A sum of squares for the XY model in a field on a square

Each site has a spin ½ with Pauli matrices X, Y, Z, and a string is a product of these. Enclose the lowest eigenvalue E₀ of
  (a) H = X₁X₂ + X₁X₄ + X₂X₃ + X₃X₄ + Y₁Y₂ + Y₁Y₄ + Y₂Y₃ + Y₃Y₄ − Z₁ − Z₂ − Z₃ − Z₄
  (b) H = 3X₁X₂ + 3X₁X₄ + X₂X₃ + 3X₃X₄ + 3Y₁Y₂ + Y₁Y₄ + Y₂Y₃ + 3Y₃Y₄ − 5X₁ − 5X₂ − 5X₃ − 5X₄

Bounds are rounded outwards (lower ones down, upper ones up). Unless stated otherwise, percentages come from the rounded numbers as printed.

(a) Giving each term its own lowest eigenvalue, E₀ ≥ −12. The aim is to write the energy as a constant plus squares A†A, whose means cannot be negative. H is unchanged by the site permutations (1 2 3 4) and (1 3). Average the ground state over the group that these generate, and write ≃ between operators that then have equal means. Then H ≃ 4X₁X₂ + 4Y₁Y₂ − 4Z₁. In A†A, two strings with real coefficients leave a cross term only if they commute, and a relative factor i reverses that. Take
  A₁ = 11 + 4X₁X₄ + 7X₃X₄ + 2Y₁Y₂ − Y₁Y₄ + 4Y₂Y₃ + 2Y₃Y₄ − 4Z₄ − 5iY₁X₂ − 4iY₂X₃ + iX₂Y₃ + 8iY₁X₄ + 2iX₁Y₄ + 2iY₂Z₃X₄ − iX₁Y₃Z₄ + X₂X₄
    A₁†A₁ = 343 + 76X₁X₄ + 138X₃X₄ + 44Y₁Y₂ + 42Y₁Y₄ + 116Y₂Y₃ + 36Y₃Y₄ − 120Z₄ − 58X₂X₄ + 56X₁X₃ + 40Z₁Z₄ + 32X₁Y₂Y₃X₄ + 40Z₁X₂X₄ − 68Z₁ + 8X₁X₂ − 36Y₁Y₂X₃X₄ − 28Z₃Z₄ − 14X₂Z₃X₄ − 28X₁X₃Z₄ + 14X₂X₃ + 12Y₂Y₄ + 2Y₁Y₃ − 16Y₁Y₂Z₄ − 12Z₂ − 36Y₁Z₂Y₃ + 8Z₁Y₂Y₄ − 4Z₁Y₂Y₃Z₄ − 4Y₁Y₂Z₃Z₄ − 32Y₂Y₃Z₄ − 32Z₃ + 32Y₁Y₃Z₄ − 12Z₂Z₃ − 12X₁Y₂X₃Y₄ + 4Z₂X₃X₄ + 16Y₁X₂Y₃X₄ + 2X₁X₂Y₃Y₄ − 6X₁X₂Z₄ + 32Y₁Y₂Z₃ + 16Z₁Y₃Y₄ ≃ 343 + 236X₁X₂ + 238Y₁Y₂ − 232Z₁ − 2X₁X₃ − 2Y₁Y₂X₃X₄ − 2X₁Z₂X₃ + 14Y₁Y₃ + 4Y₁Z₂Y₃ − 8Y₁Y₂Z₃Z₄ + 4Y₁X₂Y₃X₄ − 2Z₁X₂X₃
Let W = A₁†A₁, and compare it with the energy term by term:
operator | coefficient in W | in 60H
X₁X₂ | 236 | 240
Y₁Y₂ | 238 | 240
Z₁ | −232 | −240
X₁X₃ | −2 | 0
Y₁Y₂X₃X₄ | −2 | 0
X₁Z₂X₃ | −2 | 0
Y₁Y₃ | 14 | 0
Y₁Z₂Y₃ | 4 | 0
Y₁Y₂Z₃Z₄ | −8 | 0
Y₁X₂Y₃X₄ | 4 | 0
Z₁X₂X₃ | −2 | 0
1 | 343 | 0
So 60H ≃ W − 343 + 4X₁X₂ + 2Y₁Y₂ − 8Z₁ + 2X₁X₃ + 2Y₁Y₂X₃X₄ + 2X₁Z₂X₃ − 14Y₁Y₃ − 4Y₁Z₂Y₃ + 8Y₁Y₂Z₃Z₄ − 4Y₁X₂Y₃X₄ + 2Z₁X₂X₃. As ⟨W⟩ ≥ 0 and no string's mean exceeds 1 in size, E₀ ≥ (−343 − 4 − 2 − 8 − 2 − 2 − 2 − 14 − 4 − 8 − 4 − 2)/60 = −79/12 ≥ −6.5834.

For an upper bound, start from the state with X₁X₂ = Y₁Y₂ = X₃X₄ = Y₃Y₄ = −1. With c = cos θ and s = sin θ, U = exp(iθG/2) has U†PU = cP + i·sPG if P anticommutes with G. Apply U in turn for
  G = X₁Z₂Y₃, c₁ = 21/29, s₁ = −20/29
  G = Z₁Y₂X₄, c₂ = 21/29, s₂ = 20/29
Only products of the fixed strings have nonzero means in the starting state, so ⟨X₁X₂⟩ = ⟨X₃X₄⟩ = −c₁ = −21/29, ⟨X₁X₄⟩ = ⟨X₂X₃⟩ = −s₂ = −20/29, ⟨Y₁Y₂⟩ = ⟨Y₃Y₄⟩ = −c₂ = −21/29, ⟨Y₁Y₄⟩ = ⟨Y₂Y₃⟩ = s₁ = −20/29, ⟨Z₁⟩ = ⟨Z₂⟩ = ⟨Z₃⟩ = ⟨Z₄⟩ = 0. This gives ⟨H⟩ = −21/29 − 20/29 − 20/29 − 21/29 − 21/29 − 20/29 − 20/29 − 21/29 = −164/29 ≤ −5.6551.

Hence −6.5834 ≤ E₀ ≤ −5.6551, a gap of 16% of the trial energy's depth below the spectrum's mean (at 0). Numerically (uncertified) E₀ ≈ −6.0000, so the lower bound has 63% of the slack.

(b) Term by term, E₀ ≥ −38. H is unchanged by the site permutation (1 4)(2 3). Average the ground state over the group that this generates, and write ≃ between operators that then have equal means. Then H ≃ 6X₁X₂ + 3X₁X₄ + X₂X₃ + 6Y₁Y₂ + Y₁Y₄ + Y₂Y₃ − 10X₁ − 10X₂. Take
  A₁ = 4X₁X₄ − 2X₂X₃ + X₂ + 6X₃ + 4iY₂Z₃
    A₁†A₁ = 73 − 16X₁X₂X₃X₄ + 8X₁X₂X₄ + 48X₁X₃X₄ − 4X₃ − 24X₂ + 12X₂X₃ − 8Z₂Z₃ + 48Y₂Y₃ ≃ 73 − 16X₁X₂X₃X₄ + 56X₁X₂X₄ − 28X₂ + 12X₂X₃ − 8Z₂Z₃ + 48Y₂Y₃
  A₂ = 17 + 4X₁X₂ + 4X₁X₄ + X₂X₃ + 9Y₁Y₂ − 10X₁ − 10X₂ + 2Z₁Z₂ − X₂X₄
    A₂² = 608 + 292X₁X₂ + 128X₁X₄ + 34X₂X₃ + 290Y₁Y₂ − 420X₁ − 420X₂ − 4Z₁Z₂ − 2X₂X₄ + 8X₁X₃ + 8X₁X₂X₃X₄ − 60X₄ − 60X₁X₂X₄ − 20X₁X₂X₃ − 20X₃ − 2X₃X₄ ≃ 608 + 290X₁X₂ + 128X₁X₄ + 34X₂X₃ + 290Y₁Y₂ − 480X₁ − 440X₂ − 4Z₁Z₂ + 6X₁X₃ + 8X₁X₂X₃X₄ − 60X₁X₂X₄ − 20X₁X₂X₃
Let W = A₁†A₁ + A₂²:
operator | in W | in 48H
X₁X₂ | 290 | 288
X₁X₄ | 128 | 144
X₂X₃ | 12 + 34 = 46 | 48
Y₁Y₂ | 290 | 288
Y₁Y₄ | 0 | 48
Y₂Y₃ | 48 | 48
X₁ | −480 | −480
X₂ | −28 − 440 = −468 | −480
X₁X₂X₃X₄ | −16 + 8 = −8 | 0
X₁X₂X₄ | 56 − 60 = −4 | 0
Z₂Z₃ | −8 | 0
Z₁Z₂ | −4 | 0
X₁X₃ | 6 | 0
X₁X₂X₃ | −20 | 0
1 | 73 + 608 = 681 | 0
So 48H ≃ W − 681 − 2X₁X₂ + 16X₁X₄ + 2X₂X₃ − 2Y₁Y₂ + 48Y₁Y₄ − 12X₂ + 8X₁X₂X₃X₄ + 4X₁X₂X₄ + 8Z₂Z₃ + 4Z₁Z₂ − 6X₁X₃ + 20X₁X₂X₃. Thus E₀ ≥ (−681 − 2 − 16 − 2 − 2 − 48 − 12 − 8 − 4 − 8 − 4 − 6 − 20)/48 = −271/16 = −16.9375.

For an upper bound, take these blocks side by side (unnormalized, with Z = 1 on ↑):
  2i|↑↑↑⟩ + 7|↑↑↓⟩ + (−4 + 3i)|↑↓↑⟩ + (3 + 3i)|↑↓↓⟩ + (−4 + 2i)|↓↑↑⟩ + (3 + 4i)|↓↑↓⟩ + (−7 − 2i)|↓↓↑⟩ + (−1 + 2i)|↓↓↓⟩ on sites 1, 3 and 4, with ⟨X₁⟩ = 100/199, ⟨Y₁⟩ = 148/199, ⟨X₃⟩ = 112/199, ⟨Y₃⟩ = 122/199, ⟨X₄⟩ = −8/199, ⟨X₁X₄⟩ = −74/199, ⟨Y₁Y₄⟩ = −146/199, ⟨X₃X₄⟩ = −86/199, ⟨Y₃Y₄⟩ = −142/199
  3|↑⟩ + (2 − 2i)|↓⟩ on site 2, with ⟨X₂⟩ = 12/17, ⟨Y₂⟩ = −12/17
A term's mean is the product of its parts' means in the blocks. This gives ⟨H⟩ = 3·(100/199)·(12/17) + 3·(−74/199) + (12/17)·(112/199) + 3·(−86/199) + 3·(148/199)·(−12/17) − 146/199 + (−12/17)·(122/199) + 3·(−142/199) − 5·(100/199) − 5·(12/17) − 5·(112/199) − 5·(−8/199) ≤ −14.4877.

Hence −16.9375 ≤ E₀ ≤ −14.4877, a gap of 17% of the trial energy's depth below the spectrum's mean (at 0). Numerically E₀ ≈ −15.3002, so the lower bound has 67% of the slack. Of the unrounded lower bound's slack in the ground state, in shares rounded to add up, the squares in turn hold 17%, 8%, and the leftover terms 75%.